Ternary alloy on the chain: how to share the energy among clusters

The infinite chain has a site at every integer x, and R is the distance between two sites. Each site holds an atom X, Y or Z. An X or Y has the energy −μ, and a pair of them has V, labelled by its symmetry class and species. Z has no energy.

class | R² | example | pairs per site
1 | 1 | 0 to 1 | 1
3 | 9 | 0 to 3 | 1

Bound the ground-state energy per site, E₀, for (V₁_XX, V₁_YY, V₁_XY, V₃_XX, V₃_YY, V₃_XY, μ_X, μ_Y) = (12, 5, −2, −2, 1, 1, 7, 1), (8, 7, 4, −3, 2, 1, 9, 3) and (12, 6, 7, 1, −1, −1, 2, 9).

With θ and P the fractions of sites and of ordered pairs that hold those species, the energy per site is E = V₁_XX P₁_XX + V₁_YY P₁_YY + 2V₁_XY P₁_XY + V₃_XX P₃_XX + V₃_YY P₃_YY + 2V₃_XY P₃_XY − μ_X θ_X − μ_Y θ_Y. If a cluster's energy ε averages to E over its symmetry images, then E₀ ≥ min ε. Equal shares divide each coefficient by the number of such terms in the cluster. Optimized shares, from a linear program, move weight between terms that are congruent under the lattice's symmetries. Consistent marginals also allow differences of congruent products that are not in H, which average to zero too. Every bound is checked exactly on all states. The clusters need not be nested, and a site's letter also stands for its value.

sites | cluster | terms in θ_X, θ_Y, P₁_XX, P₁_YY, P₁_XY, P₃_XX, P₃_YY, P₃_XY | states up to symmetry
4 | a at −1, b at 0, c at 2, d at 3 | 4, 4, 2, 2, 4, 2, 2, 4 | 45
5 | a at −1, b at 0, c at 1, d at 2, e at 3 | 5, 5, 4, 4, 8, 2, 2, 4 | 135
7 | a at −2, b at −1, c at 0, d at 1, e at 2, f at 3, g at 4 | 7, 7, 6, 6, 12, 4, 4, 8 | 1134

For (12, 5, −2, −2, 1, 1, 7, 1), take species Y where x ≡ 0 mod 2; otherwise species X (2-site cell). Its moments (θ_X, θ_Y, P₁_XX, P₁_YY, P₁_XY, P₃_XX, P₃_YY, P₃_XY) are (1/2, 1/2, 0, 0, 1/2, 0, 0, 1/2), so E₀ ≤ −5. The table gives a lowest state of each cluster under equal shares, and its lower bounds. Gaps, in brackets, are relative to the ordering energy (a uniformly random configuration’s energy minus this one’s), −10/9 + 5 = 35/9. Consistent marginals gain nothing over optimized shares on these clusters. An entry “same” repeats the bound to its left.

sites | lowest state | equal | optimized
4 | XYXY | −13/2 (39%) | same
5 | XYXYX | −28/5 (15%) | −5
7 | XYXYXYX | −38/7 (11%) | −5

So E₀ = −5. On 5 sites equal shares pick XYXYX, which, averaged over the cluster's symmetries, gives ⟨bʸ⟩ = 1 but ⟨aʸ⟩ = 0 (aˣ is 1 if a holds X, and otherwise 0), although these are congruent.

For (8, 7, 4, −3, 2, 1, 9, 3), take species Z where x ≡ 0 mod 3; otherwise species X (3-site cell). Its moments are (2/3, 0, 1/3, 0, 0, 2/3, 0, 0), so E₀ ≤ −16/3. Gaps, in brackets, are relative to the ordering energy, −4/3 + 16/3 = 4. Consistent marginals gain nothing over optimized shares on these clusters.

sites | lowest state | equal | optimized
4 | ZXZX | −6 (17%) | same
5 | XXZXX | −31/5 (22%) | −16/3
7 | XZXXZXX | −505/84 (17%) | −16/3

So E₀ = −16/3. On 5 sites equal shares pick XXZXX, which gives ⟨cˣ⟩ = 0 but ⟨aˣ⟩ = 1.

For (12, 6, 7, 1, −1, −1, 2, 9), take species Z where x ≡ 0 mod 3; otherwise species Y (3-site cell). Its moments are (0, 2/3, 0, 1/3, 0, 0, 2/3, 0), so E₀ ≤ −14/3. Gaps, in brackets, are relative to the ordering energy, −1/3 + 14/3 = 13/3. Consistent marginals gain nothing over optimized shares on these clusters.

sites | lowest state | equal | optimized
4 | ZYZY | −5 (7.7%) | same
5 | YZYZY | −27/5 (17%) | −14/3
7 | YZYYZYY | −145/28 (12%) | −14/3

So E₀ = −14/3.

The linear programs for the two largest clusters took 0.06 s on 5 sites and 0.6 s on 7 sites.